Periodic minorants for the fluxonium potential 0.5φ² + 2 cos φ − cos 2φ

A Josephson junction shunted by an inductor, at half a flux quantum, has H = 4n² + V in units of its charging energy, with V = 0.5φ² + 2 cos φ − cos 2φ. Here n = −i d/dφ, and φ runs over the whole line. Bound the two lowest levels, E₀ and E₁.

Bounds, including those on π² and E₁ − E₀, are rounded outwards (lower ones down, upper ones up). Gaps come from the printed numbers.

Replacing the cosines by −3 leaves an oscillator of frequency √8, so E₀ ≥ −1.59 and E₁ ≥ 1.24. To do better, take a whole number M, put z = cos(φ/M), and keep the first J of the positive terms in φ² = M²[2(1 − z) + (1/3)(1 − z)² + (4/45)(1 − z)³ + …], for |φ| ≤ πM. Neumann cuts at ±πM only lower the levels, so in each parity the lesser of the inner level and the least V outside is a lower bound. With M = 2, V > 16.6 outside, as π² > 9.8, and J = 1 gives V ≥ −8z⁴ + 12z² − 4z + 1 inside. The inner problem's lowest even and odd states ψ have the sign of a factor G, so μₜ = ∫zᵗGψ dφ are moments of a positive measure (Handy and Bessis). Write (H − E)Gh(z) = GR, with primes for d/dz. Then ∫GRψ dφ = 0 is their recursion.
For E₀, with G = 1 and μ₀ = 1:
  R = (z² − 1)h″ + zh′ + (−8z⁴ + 12z² − 4z + 1 − E)h
  −8μₜ₊₄ + 12μₜ₊₂ − 4μₜ₊₁ + [(t² + 1) − E]μₜ − t(t − 1)μₜ₋₂ = 0
  μ₄ = 0.125 − 0.125E − 0.5μ₁ + 1.5μ₂
  μ₅ = 0.25μ₁ − 0.125Eμ₁ − 0.5μ₂ + 1.5μ₃
  μ₆ = (−1 − 3E − 12μ₁ + 46μ₂ − 2Eμ₂ − 8μ₃)/16
At E = 1.94,
  h = −z⁶ + 10z⁵ + 14z⁴ − 17.5z³ − 15z² + 33z + 30.2
  h′ = −6z⁵ + 50z⁴ + 56z³ − 52.5z² − 30z + 33
  h″ = −30z⁴ + 200z³ + 168z² − 105z − 30
  R = 8z¹⁰ − 80z⁹ − 124z⁸ + 264z⁷ + 212.94z⁶ − 289.4z⁵ − 110.76z⁴ + 114.95z³ + 16.5z² − 13.82z + 1.612
R is positive for −1 < z < 1. As h > 0 too, the local energy E + R/h exceeds E, and E₀ > 1.94 (Barta).
For E₁, with G = sin(φ/4) and μ₀ = 1:
  R = (z² − 1)h″ + (2z + 1)h′ + (−8z⁴ + 12z² − 4z + 1.25 − E)h
  −8μₜ₊₄ + 12μₜ₊₂ − 4μₜ₊₁ + [0.25(4t² + 4t + 5) − E]μₜ + tμₜ₋₁ − t(t − 1)μₜ₋₂ = 0
  μ₄ = (5 − 4E − 16μ₁ + 48μ₂)/32
  μ₅ = (4 + 13μ₁ − 4Eμ₁ − 16μ₂ + 48μ₃)/32
  μ₆ = (−1 − 12E − 32μ₁ + 202μ₂ − 8Eμ₂ − 32μ₃)/64
At E = 3.08,
  h = −z⁶ + 5000z⁵ + 4000z⁴ − 10000z³ − 4700z² + 17700z + 14500
  h′ = −6z⁵ + 25000z⁴ + 16000z³ − 30000z² − 9400z + 17700
  h″ = −30z⁴ + 100000z³ + 48000z² − 60000z − 9400
  R = 8z¹⁰ − 40000z⁹ − 32012z⁸ + 140004z⁷ + 65559.83z⁶ − 136756z⁵ − 34690z⁴ + 45500z³ + 5601z² − 4391z + 565
R is positive for −1 < z < 1, with minimum 160 at z ≈ 0.162. Also h > 0, so E₁ > 3.08.

The table has the best bounds found for other M and J too, each with an exactly checked h. Diagonalization guides the choice of M, E and the highest moment, and the times leave out the lower orders run first. The gap is from E₀'s lower bound to its best upper bound, which is given below, relative to E₁ − E₀ ≈ 1.57.

M | J | highest moment in either parity | E₀ ≥ | E₁ ≥ | gap | seconds
2 | 1 | 16 | 1.97 | 3.14 | 0.13 | 0.2
2 | 2 | 16 | 2.120 | 3.57 | 0.030 | 0.3
3 | 1 | 20 | 2.086 | 3.48 | 0.051 | 0.4
3 | 3 | 24 | 2.1647 | 3.7331 | 0.0012 | 0.6
4 | 4 | 40 | 2.166511 | 3.74047 | 3.3×10⁻⁵ | 2
5 | 8 | 40 | 2.16656257 | 3.74071019 | 1.6×10⁻⁷ | 3

For M = 3 and J = 3 the potential is −32z⁶ + 48z⁴ + 7.6z³ − 15.3z² − 19.2z + 11.9. Moments up to z⁸, z¹², z¹⁶, z²⁰ and z²⁴ give E₀ ≥ 1.34, 2.088, 2.153, 2.1646 and 2.1647.

From above, a Gaussian of variance v, and φ times it, have the energies
  1/v + 0.5v + 2 exp(−0.5v) − exp(−2v)
  3/v + 1.5v + 2(1 − v) exp(−0.5v) − (1 − 4v) exp(−2v)

oscillator states of each parity | v | E₀ ≤ | E₁ ≤
1 | 2 | 2.218 | 3.90
4 | 1 | 2.16682 | 3.7424
12 | 0.7 | 2.16656282 | 3.74071090
45 | 0.6 | 2.16656282 | 3.74071090

So the best bounds put the transition energy E₁ − E₀ in [1.57414737, 1.57414833].